Bounds on the lowest ²Σ⁺ and ⁴Σ⁺ levels of three electrons on charges 5/2 and 5/4 at R = 1.25 bohr

Three electrons move in the continuum around fixed point charges: X(1) and X(2) are a distance R apart, where R = 1.25. In atomic units Ĥ = h₁ + h₂ + h₃ + 1/r₁₂ + 1/r₁₃ + 1/r₂₃, with h = −∇²/2 − (5/2)/r_X(1) − (5/4)/r_X(2). Energies omit the Coulomb energy among the centres, (25/8)/1.25 = 2.5. The point group is C∞v, of whose rotations about the z axis only multiples of 45° are used to sort the states. In each of the sectors ²Σ⁺ (totally symmetric) and ⁴Σ⁺, the levels are E₀ ≤ E₁ ≤ …, with each multiplet counted once. Enclose E₀.

Bounds are rounded outwards (lower ones and ρ down, upper ones up). Percentage gaps come from the printed numbers.

The simplest bound unites the centres. With the hydrogen-like g_A = −∇²/2 − 3.75/r_A, h = (2/3)g_X(1) + (1/3)g_X(2), so dropping the repulsion and filling each g's shells gives at least −15.8203125 for doublets (1s² 2s) and −10.546875 for quartets (1s 2s 2p). The states of h below −0.35 are counted by the eigenvalues above 1 of its Birman–Schwinger kernel. Expanding that in 1300 Sturmians, with a bound on the rest, shows that eigenvalue number 31 is at most 0.924, so there are only 30: 10×σ + 6×π + 3×δ + φ. Gaussian orbitals |i⟩ approximate those, and 7×σ + 3×π + δ more allow for correlation. Bounds on their residuals prove h ≥ Σ eᵢ|i⟩⟨i| − 0.35(1 − P), where P projects on all 45. These are the main ones used below, with their radius about the centre of charge, their mean inverse distance from each kind of centre (which shows where they sit) and their e:

orbital | √⟨r²⟩ | ⟨1/r_X(1)⟩ | ⟨1/r_X(2)⟩ | e
1σ | 0.767 | 2.45 | 0.89 | −4.167
2σ | 1.31 | 0.95 | 1.50 | −2.168
1π | 1.74 | 0.75 | 0.64 | −1.489
3σ | 2.31 | 0.70 | 0.46 | −1.297
4σ | 3.3 | 0.41 | 0.51 | −0.862
5σ | 2.7 | 0.48 | 0.50 | −0.844
1δ | 3.2 | 0.38 | 0.37 | −0.743
6σ | 4.7 | 0.34 | 0.26 | −0.633
1φ | 5.2 | 0.23 | 0.22 | −0.432

Without repulsion a configuration has its bare energy, the sum of its e. Bazley's projection restores part of the repulsion: by Cauchy–Schwarz, 1/r₁₂ is at least the operator that is (Q r₁₂ Q)⁻¹ on a set Q of orbital pairs and 0 elsewhere. One use of it is to split Ĥ into pairs, as half the sum of hᵢ + hⱼ + 2/rᵢⱼ. Each term is then above −5.043 (³Σ⁺) as a triplet and −5.907 (¹Σ⁺) as a singlet. That gives (3/4)(−5.043 − 5.907) ≥ −8.213 for doublets, which have on average 3/2 pairs of each kind, and (3/2)(−5.043) ≥ −7.565 for quartets, whose three pairs are all triplets. With the three projected repulsions kept together, a state with an electron outside P is only known to lie above the other two electrons' bound plus that electron's −0.35. That is a ceiling on the bounds, at −7.016 − 0.35 = −7.366 for doublets and −5.660 − 0.35 = −6.010 for quartets. With all pairs in Q, the sectors with the lowest bounds are:

sector | lowest configuration | bare | configurations | E₀ ≥
²Σ⁺ | (1σ)² 2σ | −4.167 − 4.167 − 2.168 = −10.502 | 3698 | −7.808
²Π | (1σ)² 1π | −4.167 − 4.167 − 1.489 = −9.823 | 5118 | −7.407
²Δ | (1σ)² 1δ | −4.167 − 4.167 − 0.743 = −9.077 | 3740 | ceiling
²Φ | (1σ)² 1φ | −4.167 − 4.167 − 0.432 = −8.766 | 2462 | ceiling
⁴Σ⁺ | 1σ 2σ 3σ | −4.167 − 2.168 − 1.297 = −7.632 | 1574 | −6.111
⁴Π | 1σ 2σ 1π | −4.167 − 2.168 − 1.489 = −7.824 | 2429 | −6.109
⁴Σ⁻ | 1σ (1π)² | −4.167 − 1.489 − 1.489 = −7.145 | 1132 | ceiling
⁴Δ | 1σ 2σ 1δ | −4.167 − 2.168 − 0.743 = −7.078 | 1737 | ceiling
⁴Φ | 1σ 2σ 1φ | −4.167 − 2.168 − 0.432 = −6.767 | 1141 | ceiling

The next bare energies in ²Σ⁺ are (1σ)² 3σ at −9.631, (1σ)² 4σ at −9.196 and (1σ)² 5σ at −9.178. The next bare energies in ⁴Σ⁺ are 1σ 2σ 4σ at −7.197, 1σ 2σ 5σ at −7.179 and 1σ 2σ 6σ at −6.968. With Q limited to pairs of the lowest orbitals (16 s in all), the ceiling and the first two levels' bounds are:

orbitals | ²Σ⁺ ceiling | E₀ ≥ | E₁ ≥ | ⁴Σ⁺ ceiling | E₀ ≥ | E₁ ≥
2 | −7.536 | −8.484 | −8.049 | −6.071 | −7.019 | −6.584
4 | −7.531 | −8.479 | −8.044 | −6.071 | −7.019 | −6.584
5 | −7.509 | −8.022 | −8.022 | −6.064 | −6.577 | −6.559
7 | −7.504 | −8.010 | −7.788 | −6.054 | −6.338 | −6.174
13 | −7.502 | −8.006 | −7.786 | −6.053 | −6.337 | −6.173
17 | −7.495 | −7.995 | −7.541 | −6.048 | −6.165 | −6.074
30 | −7.491 | −7.991 | −7.537 | −6.048 | −6.163 | ceiling
37 | −7.462 | −7.940 | −7.502 | −6.033 | −6.141 | ceiling
45 | −7.366 | −7.808 | −7.399 | −6.010 | −6.111 | ceiling

For a normalized ψ of K symmetrized correlated Gaussians, λ = ⟨Ĥ⟩ is an upper bound and r = (Ĥ − λ)ψ is the residual. If λ < ρ ≤ E₁, then (Ĥ − E₀)(Ĥ − ρ) ≥ 0, which gives Temple's E₀ ≥ λ − ‖r‖²/(ρ − λ). Even with half its kinetic energy, h is certified to stay above −7.5. So with T the electrons' kinetic energy and any s > 0, Ĥ + c ≥ (T + s)/2 for c = 22.5 + s/2. Dividing the product by Ĥ + c discounts the residual's short wavelengths, and gives the weighted bound E₀ ≥ λ − μ(ρ + c)/(ρ − λ) for a certified μ ≥ 2⟨r|(T + s)⁻¹|r⟩. Both norms are rounded up far enough to cover the rounding of λ.

²Σ⁺ has ρ = −7.399, s = 5 and c = 25:

K | λ | ‖r‖² | μ | Temple's bound | weighted bound | seconds
4 | −7.545 | 13.8 | 0.205 | −102.1 | −32.259 | 0.1
8 | −7.628 | 11.8 | 0.136 | −59.2 | −18.081 | 0.2
16 | −7.686 | 7.88 | 0.0561 | −35.2 | −11.127 | 0.5
32 | −7.712 | 5.07 | 0.0198 | −24.0 | −8.826 | 1.4
64 | −7.720 | 2.78 | 0.00505 | −16.39 | −7.997 | 5.3
128 | −7.7225 | 1.57 | 0.00122 | −12.58 | −7.7889 | 19
256 | −7.7229 | 0.596 | 0.000220 | −9.57 | −7.7349 | 72

In the last row ρ − λ = 0.3239, so the weighted bound subtracts 0.000220·17.601/0.3239 ≤ 0.0120.

⁴Σ⁺ has ρ = −6.01, s = 5 and c = 25:

K | λ | ‖r‖² | μ | Temple's bound | weighted bound | seconds
4 | −5.967 | 10.3 | 0.147 | no bound | no bound | 0.1
8 | −6.053 | 8.00 | 0.0668 | −192.1 | −35.554 | 0.2
16 | −6.083 | 5.42 | 0.0290 | −80.4 | −13.627 | 0.5
32 | −6.095 | 2.86 | 0.00788 | −39.8 | −7.856 | 1.5
64 | −6.099 | 1.77 | 0.00190 | −26.0 | −6.505 | 5.3
128 | −6.0998 | 0.886 | 0.000421 | −15.97 | −6.1889 | 20
256 | −6.1000 | 0.483 | 9.25×10⁻⁵ | −11.47 | −6.1196 | 74

In the last row ρ − λ = 0.0900, so the weighted bound subtracts 9.25×10⁻⁵·18.99/0.0900 ≤ 0.0196.

Here are the lower bounds together. In brackets is each one's gap to the best upper bound, relative to the ionization energy (the ion's ground energy, from a separate trial function, less this level's upper bound: −6.952 + 7.722 = 0.770 for ²Σ⁺) and the mean electron repulsion (1.357 for ⁴Σ⁺).

method | ²Σ⁺ | ⁴Σ⁺
united centres | −15.821 (1052%) | −10.547 (328%)
bare | −10.502 (361%) | −7.632 (113%)
pairs | −8.213 (64%) | −7.565 (108%)
Bazley, 45 orbitals | −7.808 (11%) | −6.111 (0.81%)
Temple | −9.57 (240%) | −11.47 (396%)
weighted | −7.7349 (1.6%) | −6.1196 (1.4%)
E₀ ∈ | [−7.7349, −7.7229] | [−6.111, −6.1000]

⁴Σ⁺ − ²Σ⁺ is in [1.6119, 1.6349], and the first row whose bound on ⁴Σ⁺ proves that order is "bare". Adding 2.5 for the centres puts ²Σ⁺ above −5.235, at least 0.331 above separated centres with two 1s electrons on a charge 5/2 and one 1s electron on a charge 5/4 (at most −(5/2 − 5/16)² − 25/32 ≤ −5.566, by a screened 1s² trial function). The lowest doublet is ²Σ⁺, as the same methods give ²Π ≥ −7.407 and at least −7.366 in every other sector. With only ⁴Π ≥ −6.109 from Bazley's projection, this does not prove ⁴Σ⁺ to be the lowest quartet. The last trial functions have these means, which are not bounds (Σ runs over the electrons or their pairs, and equivalent centres are averaged):

state | kinetic energy | r₁₂ | Σ1/rᵢⱼ | Σ1/r_X(1) | Σ1/r_X(2)
²Σ⁺ | 6.081 | 1.71 | 2.454 | 5.031 | 2.944
⁴Σ⁺ | 5.094 | 2.83 | 1.357 | 3.721 | 2.598